Quantum Max Cut on a 6-regular graph with 7 vertices and 21 edges

On 7 qubits, hᵢⱼ = (1 − SWAPᵢⱼ)/2 projects on a singlet. Bound the top eigenvalue λ of Σ hᵢⱼ over the 21 edges 1–2, 1–3, 1–4, 1–5, 1–6, 1–7, 2–3, 2–4, 2–5, 2–6, 2–7, 3–4, 3–5, 3–6, 3–7, 4–5, 4–6, 4–7, 5–6, 5–7, 6–7.

Bounds are rounded outwards (lower ones down, upper ones up). Percentages come from the printed bounds, and the share of λ that the matching achieves is rounded down.

Any state's score bounds λ from below. A maximum cut, {1,5,6,7} | {2,3,4}, misses 1–5, 1–6, 1–7, 2–3, 2–4, 3–4, 5–6, 5–7, 6–7, and scores 12/2 as a product state. Singlets on the matching 1–7, 2–6, 3–5 leave 1/4 on the other edges, and score 3 + 18/4 = 7.5.

From above, a star of d edges has Σh ≤ (d+1)/2, so the positive parts of 2⟨h⟩ − 1 form a fractional matching. Its dual, yᵢ + yⱼ ≥ 1 with y = 1/2 on every vertex, gives λ ≤ (21 + 3.5)/2 = 12.25.

Squares of Hermitian operators are nonnegative, and expand by h² = h and {hᵢⱼ, hᵢₖ} = (hᵢⱼ + hᵢₖ − hⱼₖ)/2. Images are under the 5040 symmetries generated by (6 7), (1 2), (5 6), (3 4), (4 5) and (2 3).
  (9 − 4(h₁₂ + h₁₃ + h₁₄ + h₁₅ + h₁₆ + h₁₇))² = 81 − 16(h₁₂ + h₁₃ + h₁₄ + h₁₅ + h₁₆ + h₁₇) − 8(h₂₃ + h₂₄ + h₂₅ + h₂₆ + h₂₇ + h₃₄ + h₃₅ + h₃₆ + h₃₇ + h₄₅ + h₄₆ + h₄₇ + h₅₆ + h₅₇ + h₆₇), weight 1, 7 images
The weighted sum is ≥ 0, with constant 7×81 = 567. Each coefficient of −h should reach 72:
  21 edges like 1–2: 2×16 + 5×8 = 72
So λ ≤ 567/72 = 7.875.

Diagonalization certifies 7.49999 ≤ λ ≤ 7.50001. Measured from the lower end, the stars are 63% off and these squares 5.0%. At level k of a hierarchy, a semidefinite program finds the best sum of squares of degree-k polynomials in Paulis or swaps:
  Pauli level 1 (1 moment): λ ≤ 7.8751, 5.0% off
  swap level 1 (2 moments): λ ≤ 7.8751, 5.0% off
  Pauli level 2 (2 moments): λ ≤ 7.8751, 5.0% off
  swap level 2 (3 moments): λ ≤ 7.50001, <0.001% off

Uncertified ⟨h⟩ at swap level 1 (in brackets, one of several top eigenstates, symmetrized), for one edge of each symmetry class: 0.38 (0.36) on 1–2. The relaxation puts 7.875 on the 21 pairs within {1…7}, where a total spin ≥ 1/2 allows (7 − 1)(7 + 3)/8 = 7.5. That constraint alone gives 7.50001, closing over 99% of the gap.

Total spin 7/2 scores 0. For each lower total spin S, the top eigenvalue, and its bound from swap level 1 with ⟨hS²⟩ = S(S+1)⟨h⟩ imposed:
  S = 5/2, irrep [6,1], dimension 7 − 1 = 6: 3.5; bound 3.501
  S = 3/2, irrep [5,2], dimension 21 − 7 = 14: 6; bound 6.001
  S = 1/2, irrep [4,3], dimension 35 − 21 = 14: 7.5; bound 7.501
Only S = 1/2 has a bound reaching λ.

By the printed squares alone, the matching achieves 7.5/7.875 ≥ 95.2% of λ.